Weighted Anderson clusters for a spin-(½, 2, ½) Heisenberg strip with three sites, one square and one pendant spin per cell

Each cell n ∈ ℤ has spins aₙ, bₙ and cₙ of lengths ½, 2 and ½ (ħ = 1), and

H = Σₙ [aₙ·bₙ + 0.5 (aₙ·cₙ + cₙ·aₙ₊₂) + cₙ·cₙ₊₁].

Bound the ground-state energy per cell, e, by sharing each coupling among its copies in a finite cluster, equally and then optimally.

Gaps and percentage ranges come from the printed, rounded bounds, and the ranges are rounded outwards (lower ends down, upper ends up).

If the translates of K add up to H, then e is at least K's lowest level. All bounds are verified and rounded outwards. On the consecutive sites c₁, a₂, b₂, c₂, a₃ (written c₁…a₃), equal shares give

K = a₂·b₂ + (1/2) (a₂·c₂ + c₁·a₃) + c₁·c₂.

The sectors of K begin at −1 for total spin 0 (1 multiplet), −2.286 for 1 (4), −2.3551 for 2 (6), −1.232 for 3 (4) and 1.5 for 4 (1). So e ≥ −2.356.

On c₁…c₃, equal shares give

K = (1/2) (a₂·b₂ + a₃·b₃ + c₁·a₃ + c₁·c₂ + c₂·c₃) + (1/4) (a₂·c₂ + a₃·c₃).

The lowest sectors of K begin at −2.173 for total spin ½ (20 multiplets), −2.165 for 3/2 (30), −2.153 for 5/2 (31) and −2.133 for 7/2 (26). So e ≥ −2.173.

The lowest multiplet has ⟨a₂·b₂⟩ = −1.49 and ⟨a₃·b₃⟩ = −1.40; ⟨a₂·c₂⟩ = −0.16 and ⟨a₃·c₃⟩ = −0.22; ⟨c₁·c₂⟩ = −0.45 and ⟨c₂·c₃⟩ = −0.52. To first order, moving part of a positive coupling to a copy with a higher mean raises the level, though the joint optimum need not follow this for every copy. Optimizing and rounding gives

K = a₃·b₃ + 0.1 a₂·c₂ + 0.4 a₃·c₃ + 0.5 c₁·a₃ + 0.5 c₁·c₂ + 0.5 c₂·c₃.

The lowest sectors of K begin at −2.155 for total spin ½, −2.155 for 3/2, −2.155 for 5/2, −2.155 for 7/2 and −2.155 for 9/2. So e ≥ −2.155. These shares leave b₂ out altogether. This cluster's −2.154 in the table below uses the shares before rounding.

Matrix-product states of bond dimension χ give e ≤ −1.930 (χ = 2), −2.067 (χ = 4), −2.071 (χ = 8), −2.072 (χ = 16) and −2.073 (χ = 32 to 48). For 8 of the 13 clusters tried, picked by their results, the table has the lower bound with equal shares, that level's total spin, and the bound with optimized shares. A gap is the distance to −2.073 as a fraction of |e| ≈ 2.073.

cluster | spins | states | equal shares | total spin | gap | optimized | gap | time
c₁…a₃ | 5 | 80 | −2.356 | 2 | 14% | −2.356 | 14% | 0.01 s
c₁…b₃ | 6 | 400 | −2.330 | 0 | 12% | −2.330 | 12% | 0.02 s
a₁…a₃ | 7 | 800 | −2.353 | ½ | 14% | −2.352 | 13% | 0.09 s
c₁…c₃ | 7 | 800 | −2.173 | ½ | 4.8% | −2.154 | 3.9% | 0.2 s
b₁…b₃ | 7 | 2000 | −2.330 | 2 | 12% | −2.330 | 12% | 0.03 s
c₁…a₄ | 8 | 1600 | −2.159 | 1 | 4.1% | −2.148 | 3.6% | 0.2 s
c₁…b₄ | 9 | 8000 | −2.152 | 1 | 3.8% | −2.142 | 3.3% | 0.5 s
c₁…c₄ | 10 | 16000 | −2.145 | 3/2 | 3.5% | −2.118 | 2.2% | 3 s

So −2.118 ≤ e ≤ −2.073. The lower bound comes from the row c₁…c₄, by a separate certificate that is not printed. The cluster a₁…a₃, which cuts c₋₁·a₁, c₀·a₂, c₀·c₁ on the left and a₃·b₃, a₃·c₃, c₂·a₄, c₂·c₃ on the right, leaves an optimized gap of 0.279, which is 3.4 times the 0.081 of c₁…c₃, which cuts a₁·c₁, c₀·a₂, c₀·c₁ on the left and c₂·a₄, c₃·a₅, c₃·c₄ on the right. On c₁…a₄ optimizing gains 0.011. With the rest kept equal, reweighting aₙ·bₙ and cₙ·cₙ₊₁ alone recovers 39% of the unrounded gain; aₙ·cₙ and cₙ·aₙ₊₂ alone, 40% (separate gains need not add up).

On c₁…c₄, the rounded shares below, listed from left to right, prove e ≥ −2.119. This cluster's −2.118 in the table above uses the shares before rounding. At the optimum, some state of the lowest level gives all copies of a term one mean. The means are uncertified.

term | copies' means at equal shares | new shares | common mean at the optimum | trial state
aₙ·bₙ | −1.49, −1.45, −1.45 | 0.17, 0.17, 0.66 | −1.468 | −1.473
aₙ·cₙ | −0.15, −0.17, −0.18 | 0.21, 0.13, 0.16 | −0.193 | −0.189
cₙ·aₙ₊₂ | −0.23, −0.21 | 0.07, 0.43 | −0.204 | −0.189
cₙ·cₙ₊₁ | −0.55, −0.31, −0.60 | 0.32, 0.48, 0.2 | −0.451 | −0.411

The classical energy is −1.5, so fluctuations deepen it by 38.2 to 41.2%. Linear spin-wave theory gives −2.0313, above [−2.118, −2.073].

With coupling J on aₙ·bₙ and cₙ·cₙ₊₁, the cluster c₁…c₃ has these rounded best shares. The upper bounds use χ ≤ 16.

J | equal-share bound | shares of aₙ·bₙ | aₙ·cₙ | cₙ·cₙ₊₁ | e ≥ | e ≤
0.25 | −0.825 | 0, 0.25 | 0.1, 0.4 | 0.1, 0.15 | −0.783 | −0.730
0.5 | −1.238 | 0, 0.5 | 0.1, 0.4 | 0.3, 0.2 | −1.207 | −1.150
1.5 | −3.148 | 0.1, 1.4 | 0.2, 0.3 | 0.8, 0.7 | −3.136 | −3.022
2 | −4.135 | 0.25, 1.75 | 0.25, 0.25 | 1, 1 | −4.126 | −3.981